Completing the square for H₉⁸⁺ as an octagonal pyramid

Nuclei 1–8 (charge 1) are at height z = 0, 0.78 from the z axis, at azimuths 0°, 45°, …, 315°; nucleus 9 (charge 1) is at (0,0,0.6). They are held fixed. An electron in ℝ³, at distances r₁, …, r₉ from them, has H = −½Δ − 1/r₁ − … − 1/r₉ in atomic units. We bound its ground energy E from below by an inequality that holds point by point.

Bounds are rounded outwards (lower ones down, upper ones up). Gaps, and the percentages of them closed, come from the printed numbers.

For any real vector field F, ‖∇ψ + Fψ‖² ≥ 0 shows that E is at least the infimum of W = V + ½div F − ½|F|², V being H's potential. With unit vectors uᵢ pointing away from the nuclei, div uᵢ = 2/rᵢ. So F = u₁ + u₂ + u₃ + u₄ + u₅ + u₆ + u₇ + u₈ + u₉ cancels V exactly, but reaches |F| = 9 far away and proves only E ≥ −40.5.

The point group C₈v makes the sites within {1–8} equivalent. The distances are
site | to 1–8 | to 9
1 | 0.597 (×2), 1.10 (×2), 1.44 (×2), 1.56 | 0.984
9 | 0.984 (×8) | –

Keep those cusps but let F = Σ fᵢuᵢ weaken with tᵢ = rᵢ/(rᵢ + 0.8). Then V + ½div F = Σ [(fᵢ − Zᵢ)/rᵢ + ½uᵢ·∇fᵢ], Zᵢ being the charges. Tuning the coefficients, and then searching among round ones nearby, gives
f₁ = 1 − 1.8t₁ − 2.8t₁² + 0.4t₁(t₂+t₈) + 2.2t₁(t₃+t₇) − 0.3t₁(t₄+t₆) − t₁t₅ + 0.5t₁t₉,
f₉ = 1 − 1.3t₉ − 2.3t₉² + 0.3t₉(t₁+t₂+t₃+t₄+t₅+t₆+t₇+t₈),
and the others by symmetry. Far away every t is 1, so Σ fᵢ = 8×0.5 + (−0.2) = 3.8 and W = −7.22. At some nearer points, in floating point, with W from the two rounded columns before it:
point | all tᵢ | all fᵢ | V + ½div F | ½F² | W
centroid | 0.49 0.49 0.49 0.49 0.49 0.49 0.49 0.49 0.40 | 0.40 0.40 0.40 0.40 0.40 0.40 0.40 0.40 0.59 | −9.395 | 0.048 | −9.443
midway 1–2 | 0.27 0.27 0.51 0.61 0.65 0.65 0.61 0.51 0.54 | 0.85 0.85 0.21 0.07 0.43 0.43 0.07 0.21 0.29 | −7.859 | 0.983 | −8.842
midway 1–9 | 0.38 0.45 0.54 0.59 0.60 0.59 0.54 0.45 0.38 | 0.65 0.49 0.26 0.27 0.33 0.27 0.26 0.49 0.64 | −8.759 | 0.635 | −9.394
midway 1–3 | 0.41 0.22 0.41 0.54 0.61 0.62 0.61 0.54 0.50 | 0.55 0.90 0.55 0.10 0.28 0.45 0.28 0.10 0.36 | −8.791 | 0.118 | −8.909
midway 1–4 | 0.47 0.39 0.39 0.47 0.54 0.57 0.57 0.54 0.46 | 0.40 0.61 0.61 0.40 0.30 0.34 0.34 0.30 0.47 | −9.216 | 0.122 | −9.338
At a nucleus W stays finite, but can depend on the direction of approach: −8.33 ± 0.76 at 1 and −8.78 ± 0.38 at 9. The lowest value that a search finds is −9.484, at the distances 1.7, 1.6, 1.2, 0.68, 0.17, 0.68, 1.2, 1.6, 1.1 from the nuclei. Points prove nothing between them, so interval arithmetic covers space, up to symmetry, with about 50000 boxes, and proves W ≥ −9.49 in all of them and beyond. Hence E ≥ −9.49.

W is concave in the coefficients, so tuning them is a convex problem. The proved floors below come from unrounded coefficients, tuned with a penalty on their size and a margin far away to spare boxes; the last column is the optimum without those, on sample points and uncertified. If ten million boxes give no proof, the penalty is raised, and the table counts only the last try. Gaps are measured from the top of −9.1692 ≤ E ≤ −9.1678, which 18 Sturmian shells give in 2.6 s.
terms in fᵢ | coefficients | E ≥ | gap/(−E) | boxes | time | optimum
tᵢ | 2 | −12.3 | 34% | 1000 | 0.6 s | −12.2
up to tᵢ² | 4 | −11.8 | 29% | 2000 | 0.3 s | −11.6
up to tᵢ⁴ | 8 | −10.07 | 9.8% | 20000 | 0.4 s | −10.03
up to tᵢ², tᵢtⱼ | 10 | −9.43 | 2.9% | 100000 | 1.7 s | −9.39
up to tᵢ³, tᵢtⱼ | 12 | −9.234 | 0.72% | 1000000 | 13 s | −9.227
up to tᵢ⁴, tᵢtⱼ, tᵢ²tⱼ, tᵢtⱼ² | 26 | −9.211 | 0.47% | 5000000 | 46 s | −9.196

From the optimum −11.6, two more powers of tᵢ close 65% of the gap, and the products tᵢtⱼ instead close 91%. In the second row, 80% of the optimum's Lagrange multipliers sit within 0.04 of {1–8}, where W swings over −9.90 ± 1.75 with the direction. With the products that swing is ± 0.71. Leaving out one product and its symmetric partners lowers the optimum −9.39 to −9.74 for t₁t₉ (0.984 apart), but widens the fourth row's optimal gap by under a fifth for t₁t₂ (0.597 apart), t₁t₃ (1.10 apart), t₁t₄ (1.44 apart) or t₁t₅ (1.56 apart).